Magnetization curves of an Ising model on the checkerboard lattice, with J₁, J₂, J₃, J₄ and J₅′

The infinite checkerboard lattice consists of the integer points (x, y) with x + y odd, with metric R² = x² + y². Only symmetries that also keep the grid of points with x and y both even count. Each site has a spin σ = ±1, and H = Σ J σᵢσⱼ, counting each pair once, with couplings labelled by symmetry class.

class | R² | example | pairs per site
1 | 2 | (1,0) to (0,1) | 2
2 | 4 | (−1,0) to (1,0) | 1
3 | 8 | (−1,0) to (1,2) | 2
4 | 10 | (3,0) to (0,1) | 4
5′ | 16 | (0,1) to (4,1) | 1

Bound the least energy per site E₀ at each magnetization M from 0 to 1, for (J₁, J₂, J₃, J₄, J₅′) = (12, 8, −1, 3, 4), (3, 1, 2, −1, 1), (5, 1, 1, 1, 1), (4, 2, 1, 1, 2), (8, 2, 2, 1, 1), (3, −2, 1, 1, 1), (4, −3, 1, 4, 4) and (8, 1, 3, 1, 2).

With spatial averages M = ⟨σ⟩ and C = ⟨σᵢσⱼ⟩, the energy per site is E = 2J₁C₁ + J₂C₂ + 2J₃C₃ + 4J₄C₄ + J₅′C₅′. An inequality that holds in every state of a small cluster can be averaged over all the cluster's symmetry images. That makes it a linear constraint on these moments in any configuration, periodic or not. Below, a, b, c, … are the values on a cluster's sites, in order, and brackets give the classes of their pairs. Coexisting domains of two structures attain the chord between their points (M, E). Kanamori's method proves a chord to be E₀ by writing E minus the chord as a sum of nonnegative terms.

For (12, 8, −1, 3, 4), E = 24C₁ + 8C₂ − 2C₃ + 12C₄ + 4C₅′. A search of periodic cells suggests these structures, with moments (M, C₁, C₂, C₃, C₄, C₅′):
I: σ = −1 only where x ≡ 0 mod 2 (2-site cell); (0, −1, 1, 1, −1, 1); E = −26
II: σ = −1 only where 2x + y ≡ 0, 2 mod 8 (8-site cell); (1/2, 0, 0, 1/2, 0, 0); E = −1
III: σ = +1 everywhere; (1, 1, 1, 1, 1, 1); E = 46

On the pair a (3,0), b (0,1) [in class 4], L₁ = ⟨(1−a)(1−b)⟩ = 1 − 2M + C₄ ≥ 0.
On (1,0), (0,1) [in class 1], L₂ = ⟨(1−a)(1−b)⟩ = 1 − 2M + C₁ ≥ 0.
On the right triangle a (0,−1), b (−2,1), c (2,1) [ab, ac in class 3; bc in 5′], ⟨(b+c−a)²⟩ = 3 − 4C₃ + 2C₅′ ≥ 1, as the sum is odd, so L₃ = 1 − 2C₃ + C₅′ ≥ 0.
On a (0,−1), b (1,0), c (3,0), d (0,1) [ab, bd in 1; ad, bc in 2; ac, cd in 4], ⟨(a+b+c+d−1)²⟩ = 5 − 8M + 4C₁ + 4C₂ + 4C₄ ≥ 1, so L₄ = 1 − 2M + C₁ + C₂ + C₄ ≥ 0.
On a (1,0), b (3,0), c (0,1), d (4,1) [ac, bd in 1; ab in 2; ad, bc in 4; cd in 5′], ⟨(a+b+c+d−1)²⟩ = 5 − 8M + 4C₁ + 2C₂ + 4C₄ + 2C₅′ ≥ 1, so L₅ = 2 − 4M + 2C₁ + C₂ + 2C₄ + C₅′ ≥ 0.
Chord I–II is exact, as E − (50M − 26) = L₁ + 13L₂ + L₃ + 5L₄ + 3L₅ ≥ 0.
On (0,1), (4,1) [in class 5′], L₆ = ⟨(1−a)(1−b)⟩ = 1 − 2M + C₅′ ≥ 0.
On (−1,0), (1,0) [in class 2], L₇ = ⟨(1−a)(1−b)⟩ = 1 − 2M + C₂ ≥ 0.
Chord II–III is exact, as E − (94M − 48) = 12L₁ + 24L₂ + L₃ + 3L₆ + 8L₇ ≥ 0.

So in a field, with energy E − hM, M = 0 for 0 < h < 50, M = 1/2 for 50 < h < 94 and M = 1 for h > 94. A linear program at fixed M also bounds E₀, starting from the range that the one-site moment leaves each term alone (Fréchet's inequalities). The table gives its bound at the M of I and II as larger clusters are admitted, and the worst gap there, relative to the 26 by which I beats a random arrangement with the same M, which has E = 0.

M | 0 | 1/2 | gap
each term alone (Fréchet) | −50 | −2 | 92%
plus L on ≤ 3 sites | −48 | −1 | 85%
plus L on ≤ 4 sites | −26 | −1 | 0

For (3, 1, 2, −1, 1), E = 6C₁ + C₂ + 4C₃ − 4C₄ + C₅′. The candidates are:
IV: σ = −1 only where 3x + y ≡ 1, 3 mod 8 (8-site cell); (0, −1/2, 0, 0, 1/2, −1); E = −6
V: σ = −1 only where y ≡ 0 mod 3 (6-site cell); (1/3, −1/3, 1/3, −1/3, 1/3, 1/3); E = −4
VI: σ = −1 only at (3,0), (−2,1), (0,1), (3,2), with periods (4,4), (4,−4) (16-site 2√2×2√2 cell); (1/2, 0, 0, 0, 1/2, 0); E = −2
III: M = 1, E = 8

On (0,−1), (3,0), (1,2) [bc in 3; ab, ac in 4], (b+c−a)² ≥ 1 gives L₈ = 1 + C₃ − 2C₄ ≥ 0.
On (0,−1), (1,0), (2,1) [ab, bc in 1; ac in 3], (a+b+c)² ≥ 1 gives L₉ = 1 + 2C₁ + C₃ ≥ 0.
On the square a (0,−1), b (−1,0), c (1,0), d (0,1) [ab, ac, bd, cd in 1; ad, bc in 2], ⟨(a+b+c+d−1)²⟩ = 5 − 8M + 8C₁ + 4C₂ ≥ 1, so L₁₀ = 1 − 2M + 2C₁ + C₂ ≥ 0.
On (1,−2), (0,1), (4,1) [ab in 4; bc in 5′; ac in a further class 6, with R² = 18], (b+c−a)² ≥ 1 gives 1 − C₄ + C₅′ − C₆ ≥ 0. On the straight row a (2,−1), b (1,0), c (0,1), d (−1,2) [ab, bc, cd in 1; ac, bd in 3; ad in 6], ⟨(a+b+c+d−1)²⟩ = 5 − 8M + 6C₁ + 4C₃ + 2C₆ ≥ 1, so 2 − 4M + 3C₁ + 2C₃ + C₆ ≥ 0. Adding these two cancels C₆ and leaves L₁₁ = 3 − 4M + 3C₁ + 2C₃ − C₄ + C₅′ ≥ 0.
Chord IV–V is exact, as E − (6M − 6) = (3/2)L₈ + (1/2)L₉ + L₁₀ + L₁₁ ≥ 0.
On the sites of L₄, ⟨(a+b−c+d−1)²⟩ = 5 − 4M + 4C₁ − 4C₄ ≥ 1, so L₁₂ = 1 − M + C₁ − C₄ ≥ 0.
On a (0,−1), b (−1,0), c (1,0), d (−2,1), e (2,1) [ab, ac, bd, ce in 1; bc in 2; ad, ae in 3; be, cd in 4; de in 5′], ⟨(a+b+c+d+e−2)²⟩ = 9 − 20M + 8C₁ + 2C₂ + 4C₃ + 4C₄ + 2C₅′ ≥ 1, so L₁₃ = 4 − 10M + 4C₁ + C₂ + 2C₃ + 2C₄ + C₅′ ≥ 0.
Chord V–VI is exact, as E − (12M − 8) = 2L₈ + 2L₁₂ + L₁₃ ≥ 0.
On (−1,0), (1,2) [in class 3], L₁₄ = ⟨(1−a)(1−b)⟩ = 1 − 2M + C₃ ≥ 0.
Chord VI–III is exact, as E − (20M − 12) = 6L₂ + L₆ + L₇ + 2L₈ + 2L₁₄ ≥ 0.
So M = 0 for 0 < h < 6, M = 1/3 for 6 < h < 12, M = 1/2 for 12 < h < 20 and M = 1 for h > 20. At M = 0 the linear program's bound, with Fréchet's inequalities always kept, drops from −6 to −9 without L₈, −20/3 without L₉ and −7 without L₁₀. No other single L matters there.

For (5, 1, 1, 1, 1), E = 10C₁ + C₂ + 2C₃ + 4C₄ + C₅′. The candidates are:
I: M = 0, E = −10
VII: σ = −1 only at (1,0), (3,0), (1,2), (1,4), with periods (4,0), (2,6) (12-site cell); (1/3, −1/3, 1/3, 1/3, −1/3, 1/3); E = −10/3
VIII: σ = −1 only where y ≡ 1 mod 4 (4-site cell); (1/2, 0, 0, 0, 0, 1); E = 1
IX: σ = −1 only at (1,−2), (1,0), with periods (4,0), (2,6) (12-site cell); (2/3, 1/3, 1/3, 1/3, 1/3, 1/3); E = 6
III: M = 1, E = 18

On a (2,−1), b (−1,0), c (0,1), d (1,2) [bc, cd in 1; ac, bd in 3; ab, ad in 4], ⟨(a+b+c+d−1)²⟩ = 5 − 8M + 4C₁ + 4C₃ + 4C₄ ≥ 1, so L₁₅ = 1 − 2M + C₁ + C₃ + C₄ ≥ 0.
Chord I–VII is exact, as E − (20M − 10) = 6L₂ + L₅ + 2L₁₅ ≥ 0.
Chord VII–VIII is exact, as E − (26M − 12) = 2L₁ + 6L₂ + L₁₃ ≥ 0.
On a (1,0), b (3,0), c (0,1), d (4,1), e (3,2), f (0,3), g (2,3), k (1,4), add these lines, whose means follow the arrows:
  −2(b + f) − 4(a + c + d + e + g + k) → −28M
  ac + bd + de + eg + fk + gk → 6C₁
  ae + cg + dg + ek → 4C₃
  ad + af + ag + bc + bg + ce + ck + ef → 8C₄
  ak + cd → 2C₅′
  dk − bf → 0, in class 6
Over 2⁸ states the least sum is −12, so L₁₆ = 6 − 14M + 3C₁ + 2C₃ + 4C₄ + C₅′ ≥ 0.
Chord VIII–IX is exact, as E − (30M − 14) = 7L₂ + L₇ + L₁₆ ≥ 0.
Chord IX–III is exact, as E − (36M − 18) = 4L₁ + 10L₂ + L₆ + L₇ + 2L₁₄ ≥ 0.
So M = 0 for 0 < h < 20, M = 1/3 for 20 < h < 26, M = 1/2 for 26 < h < 30, M = 2/3 for 30 < h < 36 and M = 1 for h > 36.

For (4, 2, 1, 1, 2), E = 8C₁ + 2C₂ + 2C₃ + 4C₄ + 2C₅′. The candidates are:
I: M = 0, E = −6
VII: M = 1/3, E = −2
II: M = 1/2, E = 1
IX: M = 2/3, E = 6
III: M = 1, E = 18

On the parallelogram a (1,0), b (0,1), c (4,1), d (3,2) [ab, cd in 1; ad in 3; ac, bd in 4; bc in 5′], ⟨(a+b+c+d−1)²⟩ = 5 − 8M + 4C₁ + 2C₃ + 4C₄ + 2C₅′ ≥ 1, so L₁₇ = 2 − 4M + 2C₁ + C₃ + 2C₄ + C₅′ ≥ 0.
Chord I–VII is exact, as E − (12M − 6) = 2L₁₀ + 2L₁₇ ≥ 0.
Chord VII–II is exact, as E − (18M − 8) = 2L₂ + L₅ + L₁₃ ≥ 0.
Chord II–IX is exact, as E − (30M − 14) = 5L₂ + L₆ + 2L₇ + L₁₆ ≥ 0.
Chord IX–III is exact, as E − (36M − 18) = 4L₁ + 8L₂ + 2L₆ + 2L₇ + 2L₁₄ ≥ 0.
So M = 0 for 0 < h < 12, M = 1/3 for 12 < h < 18, M = 1/2 for 18 < h < 30, M = 2/3 for 30 < h < 36 and M = 1 for h > 36.

For (8, 2, 2, 1, 1), E = 16C₁ + 2C₂ + 4C₃ + 4C₄ + C₅′. The candidates are:
I: M = 0, E = −13
X: σ = −1 only where y ≡ 0, 2, 5 mod 8 (8-site cell); (1/4, −1/2, 1/2, 0, 0, 0); E = −7
VIII: M = 1/2, E = 1
IX: M = 2/3, E = 9
III: M = 1, E = 27

Chord I–X is exact, as E − (24M − 13) = 6L₂ + L₉ + 2L₁₀ + 2L₁₅ + L₁₇ ≥ 0.
Chord X–VIII is exact, as E − (32M − 15) = 8L₂ + L₁₀ + L₁₃ + 2L₁₅ ≥ 0.
Chord VIII–IX is exact, as E − (48M − 23) = 13L₂ + 2L₇ + 2L₁₄ + L₁₆ ≥ 0.
Chord IX–III is exact, as E − (54M − 27) = 4L₁ + 16L₂ + L₆ + 2L₇ + 4L₁₄ ≥ 0.
So M = 0 for 0 < h < 24, M = 1/4 for 24 < h < 32, M = 1/2 for 32 < h < 48, M = 2/3 for 48 < h < 54 and M = 1 for h > 54. At M = 0 the linear program's bound drops from −13 to −14 without L₉. No other single L matters there.

For (3, −2, 1, 1, 1), E = 6C₁ − 2C₂ + 2C₃ + 4C₄ + C₅′. The candidates are:
I: M = 0, E = −9
XI: σ = −1 only where y ≡ 0, 2 mod 6 (6-site cell); (1/3, −1/3, 1, 1/3, −1/3, 1/3); E = −13/3
XII: σ = −1 only where y ≡ 0 mod 6 (6-site cell); (2/3, 1/3, 1, 1/3, 1/3, 1/3); E = 7/3
III: M = 1, E = 11

Chord I–XI is exact, as E − (14M − 9) = L₁ + 3L₂ + L₁₅ + L₁₇ + 2(1 − C₂) ≥ 0.
Chord XI–XII is exact, as E − (20M − 11) = 3L₂ + L₁₆ + 2(1 − C₂) ≥ 0.
Chord XII–III is exact, as E − (26M − 15) = 4L₁ + 6L₂ + L₆ + 2L₁₄ + 2(1 − C₂) ≥ 0.
So M = 0 for 0 < h < 14, M = 1/3 for 14 < h < 20, M = 2/3 for 20 < h < 26 and M = 1 for h > 26.

For (4, −3, 1, 4, 4), E = 8C₁ − 3C₂ + 2C₃ + 16C₄ + 4C₅′. The candidates are:
I: M = 0, E = −21
XI: M = 1/3, E = −9
XIII: σ = −1 only where y ≡ 0, 2 mod 8 (8-site cell); (1/2, 0, 1, 1/2, 0, 0); E = −2
XII: M = 2/3, E = 7
III: M = 1, E = 27

On (1,0), (3,0), (0,3) [ab in 2; ac in 4; bc in 6], (a−b+c)² ≥ 1 gives 1 − C₂ + C₄ − C₆ ≥ 0. On a (1,0), b (0,1), c (4,1), d (1,4) [ab in 1; ac, bd in 4; ad, bc in 5′; cd in 6], ⟨(a+b+c+d−1)²⟩ = 5 − 8M + 2C₁ + 4C₄ + 4C₅′ + 2C₆ ≥ 1, so 2 − 4M + C₁ + 2C₄ + 2C₅′ + C₆ ≥ 0. Adding these two cancels C₆ and leaves L₁₈ = 3 − 4M + C₁ − C₂ + 3C₄ + 2C₅′ ≥ 0.
Chord I–XI is exact, as E − (36M − 21) = 8L₁ + 4L₂ + 2L₁₅ + 2L₁₈ + (1 − C₂) ≥ 0.
Chord XI–XIII is exact, as E − (42M − 23) = (15/2)L₁ + (7/2)L₂ + L₁₆ + (3/2)L₁₈ + (3/2)(1 − C₂) ≥ 0.
Chord XIII–XII is exact, as E − (54M − 29) = 12L₁ + 5L₂ + 3L₆ + L₁₆ + 3(1 − C₂) ≥ 0.
Chord XII–III is exact, as E − (60M − 33) = 16L₁ + 8L₂ + 4L₆ + 2L₁₄ + 3(1 − C₂) ≥ 0.
So M = 0 for 0 < h < 36, M = 1/3 for 36 < h < 42, M = 1/2 for 42 < h < 54, M = 2/3 for 54 < h < 60 and M = 1 for h > 60.

For (8, 1, 3, 1, 2), E = 16C₁ + C₂ + 6C₃ + 4C₄ + 2C₅′. The candidates are:
I: M = 0, E = −11
X: M = 1/4, E = −15/2
V: M = 1/3, E = −5
XIV: σ = −1 only at (−1,−2), (3,−2), (0,1), (2,1), (−3,2), (5,2), (0,5), (2,5), with periods (6,6), (6,−6) (36-site 3√2×3√2 cell); (5/9, 1/9, 1/9, 1/9, 1/3, 1/9); E = 37/9
IX: M = 2/3, E = 29/3
III: M = 1, E = 29

Chord I–X is exact, as E − (14M − 11) = 2L₂ + 4L₉ + L₁₀ + 2L₁₇ ≥ 0.
On (1,0), (3,0), (0,1) [ac in 1; ab in 2; bc in 4], (a−b+c)² ≥ 1 gives L₁₉ = 1 + C₁ − C₂ − C₄ ≥ 0.
Chord X–V is exact, as E − (30M − 15) = 4L₂ + L₉ + 2L₁₃ + L₁₅ + L₁₉ ≥ 0.
On a (0,−3), b (−1,−2), c (1,−2), d (−2,−1), e (0,−1), f (2,−1), g (−3,0), k (−1,0), l (1,0), m (3,0), o (−2,1), p (0,1), r (2,1), s (−1,2), t (1,2), u (0,3), add:
  −6(a + e + g + k + l + m + p + u) − 10(b + c + d + f + o + r + s + t) → −128M
  3(bd + cf + os + rt) + 2(ab + ac + dg + fm + go + mr + su + tu) + be + ce + dk + ek + el + fl + ko + kp + lp + lr + ps + pt → 40C₁
  bc + do + fr + st → 4C₂
  2(ad + af + bg + bl + ck + cm + dp + eo + er + fp + gs + kt + ls + mt + ou + ru) → 32C₃
  bf + bo + bp + cd + cp + cr + dl + ds + es + et + fk + ft + kr + lo + ot + rs → 16C₄
  3(bs + ct + df + or) → 12C₅′
  ag + am + gu + mu − (br + co + dt + fs) → 0, in class 6
Over 2¹⁶ states the least sum is −56, so L₂₀ = 14 − 32M + 10C₁ + C₂ + 8C₃ + 4C₄ + 3C₅′ ≥ 0.
On a cluster of 12 sites, optimized weights (not listed), checked on all 2¹² states, give L₂₁ = 38 − 90M + 30C₁ + 3C₂ + 20C₃ + 16C₄ + 7C₅′ ≥ 0.
Chord V–XIV is exact, as E − (41M − 56/3) = 8L₂ + (1/3)L₁₃ + (2/3)L₁₄ + (1/6)L₂₀ + (1/6)L₂₁ ≥ 0.
On a (0,−1), b (−1,0), c (1,0), d (−2,1), e (0,1), f (2,1), g (−1,2), k (1,2), add:
  e − 4(b + c + g + k) − 5(a + d + f) → −30M
  ab + ac + bd + cf + dg + fk → 6C₁
  bc + gk − ae → C₂
  2(ad + af) + bk + cg → 6C₃
  ag + ak + bf + cd + dk + fg → 6C₄
  2df → 2C₅′
  bg + ck − (de + ef) → 0, in a further class 2′, with R² = 4
Over 2⁸ states the least sum is −13, so L₂₂ = 13 − 30M + 6C₁ + C₂ + 6C₃ + 6C₄ + 2C₅′ ≥ 0.
Chord XIV–IX is exact, as E − (50M − 71/3) = 12L₂ + (2/3)L₆ + (1/3)L₇ + 2L₁₄ + (2/3)L₂₂ ≥ 0.
Chord IX–III is exact, as E − (58M − 29) = 4L₁ + 16L₂ + 2L₆ + L₇ + 6L₁₄ ≥ 0.
So M = 0 for 0 < h < 14, M = 1/4 for 14 < h < 30, M = 1/3 for 30 < h < 41, M = 5/9 for 41 < h < 50, M = 2/3 for 50 < h < 58 and M = 1 for h > 58. At M = 0 the linear program's bound drops from −11 to −13 without L₉. No other single L matters there.

The searches whose results were kept took 2 s.